The anatomy of a DQG certificate for ScS⁺ at 3 Å, (8e, 10o)

The bond is stretched from 2.09 to 3 Å. H is the Coulomb Hamiltonian of 8 electrons in the 10 natural orbitals of a ¹A₁ CASSCF/cc-pVDZ solution, with 14 inner orbitals (8 a₁, 3 b₁, 3 b₂) kept full. This finite model is defined by its integrals in double precision, and its lower bounds say nothing about the continuum.

Orbitals (C2v labels; main atomic weights; outer means beyond the valence shells):
1 (a₁): S 3sσ
2 (a₁): σ; S 3p 77%, Sc 4s 17%
3 (b₁), 4 (b₂): π; S 3p 82%, Sc 3d 18%
5 (b₂), 6 (b₁): π*; Sc 3d 81%, S 3p 18%
7 (a₁): σ*; Sc 4s 58%, S 3p 22%, non-valence 13%
8 (a₁), 9 (a₂): outer S dδ
10 (a₁): outer S dσ

The determinant Φ with occupations |2222000000⟩ lies at −1156.8596 hartree. E is H's lowest singlet eigenvalue, in millihartree (mEh) from there, and −E will be called the correlation energy. Which spin and symmetry blocks of the D, Q and G conditions carry the lower bound, and which squares hold its slack?

Energy bounds are rounded outwards (lower ones down, upper ones up). The gaps and percentages that follow come from the printed numbers, except the channels' shares in Φ and Ψ, which are rounded to add up to 100%.

⟨H⟩ is linear in the one- and two-electron density matrices (the moments), so its minimum under conditions that every state obeys is a lower bound, here certified in interval arithmetic. The minimizing moments are called the optimum. With annihilators a, occupations n = a†a and their total N, ⟨B†B⟩ ≥ 0 for any linear combination B of monomials aa (D), a†a† (Q) or a†a (G). The moments are spin-invariant, and obey the sum rules ⟨X(N − 8)⟩ = ⟨XS_z⟩ = 0 for X = 1 or a†a. So the 8 electrons form 10 singlet and 18 triplet pairs, and the 12 holes 21 and 45. The singlet operators are P(p,q) = (a_p↑a_q↓ + a_q↑a_p↓)/√2, P(p,p) = a_p↑a_p↓ and C(p,q) = (a†_p↑a_q↑ + a†_p↓a_q↓)/√2, and the triplets are represented by R(p,q) = a_p↑a_q↑ and M(p,q) = a†_p↑a_q↓. Each condition thus splits into a singlet and a triplet channel, which are matrices with a row for each operator.

Full CI (3,588 ¹A₁ functions) gives a state Ψ with the leading weights |2222000000⟩ 0.558, |2211110000⟩ 0.088, |2221100000⟩ 0.068, |2212010000⟩ 0.068, |2220200000⟩ 0.050, |2202020000⟩ 0.050 and occupations 1.982, 1.886, 1.645, 1.645, 0.347, 0.347, 0.113, 0.012, 0.012, 0.012. With such a weight, Φ may lie well above the Hartree–Fock determinant, which would make relative gaps look smaller. Another singlet lies only about 22 mEh higher, so an optimum may resemble a mixture of states more than Ψ. Ψ proves E ≤ −259.1 and is numerically exact, so a lower bound's gap to that is its own slack. DQG gives E ≥ −310.5 in 0.5 s, a gap of 51.4 mEh, or 20% of the correlation energy.

The multipliers found write H − L = Σ w B†B, with L the bound and w ≥ 0 in mEh, up to the sum rules and the spin average. So in Φ the squares add up to −L = 310.5 mEh. These are the largest, with the leading terms of each normalized B (all such details are uncertified).
block | terms of B that annihilate Φ | its other terms | w | ⟨B†B⟩ in Φ | product
G singlet A₁ | 0.44 C(5,5) + 0.44 C(6,6) + 0.37 C(2,7) + … | 0.22 C(5,4) + 0.22 C(6,3) − 0.18 C(1,1) + 0.12 C(7,2) + … | 1136 | 0.18 | 204
G singlet B₁ | 0.57 C(3,8) + 0.57 C(4,9) − 0.41 C(1,3) + … | 0.07 C(8,3) + 0.07 C(9,4) + 0.05 C(6,1) − 0.05 C(10,3) − 0.01 C(7,3) + … | 859 | 0.017 | 14.6
G singlet B₂ | 0.57 C(3,9) − 0.57 C(4,8) − 0.41 C(1,4) + … | −0.07 C(8,4) + 0.07 C(9,3) + 0.05 C(5,1) − 0.05 C(10,4) − 0.01 C(7,4) + … | 859 | 0.017 | 14.6
G singlet A₁ | 0.71 C(2,10) + 0.41 C(1,7) − 0.37 C(1,2) + … | 0.09 C(10,2) + 0.08 C(7,1) + 0.06 C(2,2) − 0.03 C(5,4) − 0.03 C(6,3) + … | 549 | 0.018 | 9.88
That is 78% of the sum.

In Ψ they add up to the gap, and the bound would be exact if every B annihilated Ψ. These are the largest there.
block | terms of B that annihilate Φ | its other terms | w | ⟨B†B⟩ in Ψ | product
G singlet A₁ | 0.44 C(5,5) + 0.44 C(6,6) + 0.37 C(2,7) + … | 0.22 C(5,4) + 0.22 C(6,3) − 0.18 C(1,1) + 0.12 C(7,2) + … | 1136 | 0.0062 | 7.04
G singlet B₁ | 0.57 C(3,8) + 0.57 C(4,9) − 0.41 C(1,3) + … | 0.07 C(8,3) + 0.07 C(9,4) + 0.05 C(6,1) − 0.05 C(10,3) − 0.01 C(7,3) + … | 859 | 0.0031 | 2.66
G singlet B₂ | 0.57 C(3,9) − 0.57 C(4,8) − 0.41 C(1,4) + … | −0.07 C(8,4) + 0.07 C(9,3) + 0.05 C(5,1) − 0.05 C(10,4) − 0.01 C(7,4) + … | 859 | 0.0031 | 2.66
G singlet A₁ | 0.49 C(2,7) − 0.48 C(1,2) − 0.37 C(1,7) + … | 0.21 C(1,1) − 0.08 C(2,2) + 0.05 C(7,2) − 0.05 C(10,2) + … | 163 | 0.014 | 2.28
That is 28% of the sum.

Each channel's share of those two sums, over all its squares before rounding, and the bound without it:
channel | rows | in Φ | in Ψ | E ≥ without it | factor on the gap
D singlet | 55 | 10% | 17% | −332.1 | ×1.42
D triplet | 45 | < 1% | 7% | −317.6 | ×1.14
Q singlet | 55 | 5% | 10% | −323.1 | ×1.25
Q triplet | 45 | < 1% | < 1% | −310.5 | ×1.00
G singlet | 100 | 81% | 47% | −1280 | ×19.9
G triplet | 100 | 4% | 19% | −318.0 | ×1.15

Without the G singlet, the optimum violates G, for example on orbitals 2 [σ], 4 [π], 5 [π*] and 7 [σ*]. Take B₁ = a†₇↓a₂↓, B₂ = a†₂↑a₇↑ and B₃ = a†₄↓a₅↓.
rounded mean of | Ψ | optimum
B₁†B₁ = n₂↓(1−n₇↓) = n₂↓ − n₂↓n₇↓ | 0.936 | 0.450
B₂†B₂ = (1−n₂↑)n₇↑ = n₇↑ − n₂↑n₇↑ | 0.049 | 0.238
B₃†B₃ = (1−n₄↓)n₅↓ = n₅↓ − n₄↓n₅↓ | 0.166 | 0.217
B₁†B₂ = a†₂↓a₇↓a†₂↑a₇↑ = a†₂↑a†₂↓a₇↓a₇↑ | −0.161 | −0.352
B₁†B₃ = a†₂↓a₇↓a†₄↓a₅↓ = −a†₂↓a†₄↓a₇↓a₅↓ | −0.039 | −0.194
B₂†B₃ = a†₇↑a₂↑a†₄↓a₅↓ = −a†₄↓a†₇↑a₅↓a₂↑ | 0.020 | −0.117
For B = B₁ + B₂ + B₃, the last column gives ⟨B†B⟩ = 0.450 + 0.238 + 0.217 − 2×0.352 − 2×0.194 − 2×0.117 = −0.421, against 0.791 in Ψ.

Without the D singlet, the optimum violates D, for example on orbitals 5, 6 [π*]. Take B₁ = a₅↓a₅↑ and B₂ = a₆↓a₆↑.
rounded mean of | Ψ | optimum
B₁†B₁ = n₅↑n₅↓ | 0.070 | 0.026
B₂†B₂ = n₆↑n₆↓ | 0.070 | 0.026
B₁†B₂ = a†₅↑a†₅↓a₆↓a₆↑ | 0.006 | −0.151
In the last column the cross term's size exceeds the Cauchy–Schwarz limit √(0.026×0.026) = 0.026. For B = B₁ + B₂, ⟨B†B⟩ = 0.026 + 0.026 − 2×0.151 = −0.250, against 0.152 in Ψ.

Without the Q singlet, the optimum violates Q, for example on orbitals 3, 4 [π]. Take B₁ = a†₄↑a†₄↓ and B₂ = a†₃↑a†₃↓.
rounded mean of | Ψ | optimum
B₁†B₁ = (1−n₄↑)(1−n₄↓) = 1 − n₄↑ − n₄↓ + n₄↑n₄↓ | 0.073 | 0.056
B₂†B₂ = (1−n₃↑)(1−n₃↓) = 1 − n₃↑ − n₃↓ + n₃↑n₃↓ | 0.073 | 0.056
B₁†B₂ = a₄↓a₄↑a†₃↑a†₃↓ = a†₃↑a†₃↓a₄↓a₄↑ | 0.007 | −0.113
In the last column the cross term's size exceeds the Cauchy–Schwarz limit √(0.056×0.056) = 0.056. For B = B₁ + B₂, ⟨B†B⟩ = 0.056 + 0.056 − 2×0.113 = −0.114, against 0.160 in Ψ.

Without the G triplet, the optimum violates G, for example on orbitals 3, 4 [π] and 6 [π*]. Take B₁ = a†₃↑a₆↓, B₂ = a†₃↑a₃↓ and B₃ = a†₄↑a₄↓.
rounded mean of | Ψ | optimum
B₁†B₁ = (1−n₃↑)n₆↓ = n₆↓ − n₃↑n₆↓ | 0.0761 | 0.1113
B₂†B₂ = (1−n₃↑)n₃↓ = n₃↓ − n₃↑n₃↓ | 0.1045 | 0.1038
B₃†B₃ = (1−n₄↑)n₄↓ = n₄↓ − n₄↑n₄↓ | 0.1045 | 0.1038
B₁†B₂ = (1 − n₃↑)a†₆↓a₃↓ | −0.0704 | −0.0883
B₁†B₃ = a†₆↓a₃↑a†₄↑a₄↓ = −a†₄↑a†₆↓a₄↓a₃↑ | −0.0066 | −0.0325
B₂†B₃ = a†₃↓a₃↑a†₄↑a₄↓ = a†₃↓a†₄↑a₄↓a₃↑ | −0.0136 | −0.0426
For B = 2B₁ + 2B₂ + B₃, the last column gives ⟨B†B⟩ = 4×0.1113 + 4×0.1038 + 0.1038 − 8×0.0883 − 4×0.0325 − 4×0.0426 = −0.0426, against 0.1829 in Ψ.

Without the D triplet, the optimum violates D, for example on orbitals 3, 4 [π] and 8, 9 [outer S dδ]. Take B₁ = a₉↑a₄↑ and B₂ = a₈↑a₃↑.
rounded mean of | Ψ | optimum
B₁†B₁ = n₄↑n₉↑ | 0.002 | −0.002
B₂†B₂ = n₃↑n₈↑ | 0.002 | −0.002
B₁†B₂ = a†₄↑a†₉↑a₈↑a₃↑ | 0.002 | 0.006
The last column's −0.002 for B₁ is already impossible, and the cross term makes it worse. For B = B₁ − B₂, ⟨B†B⟩ = −0.002 − 0.002 − 2×0.006 = −0.016, against 0.000 in Ψ.

Dropping a single symmetry block of G gives these lower bounds, and factors on the gap.
symmetry | rows | singlet | triplet
A₁ | 34 | −1244 (×19.2) | −315.5 (×1.10)
A₂ | 18 | −312.3 (×1.04) | −311.4 (×1.02)
B₁ | 24 | −358.6 (×1.94) | −311.9 (×1.03)
B₂ | 24 | −358.6 (×1.94) | −311.9 (×1.03)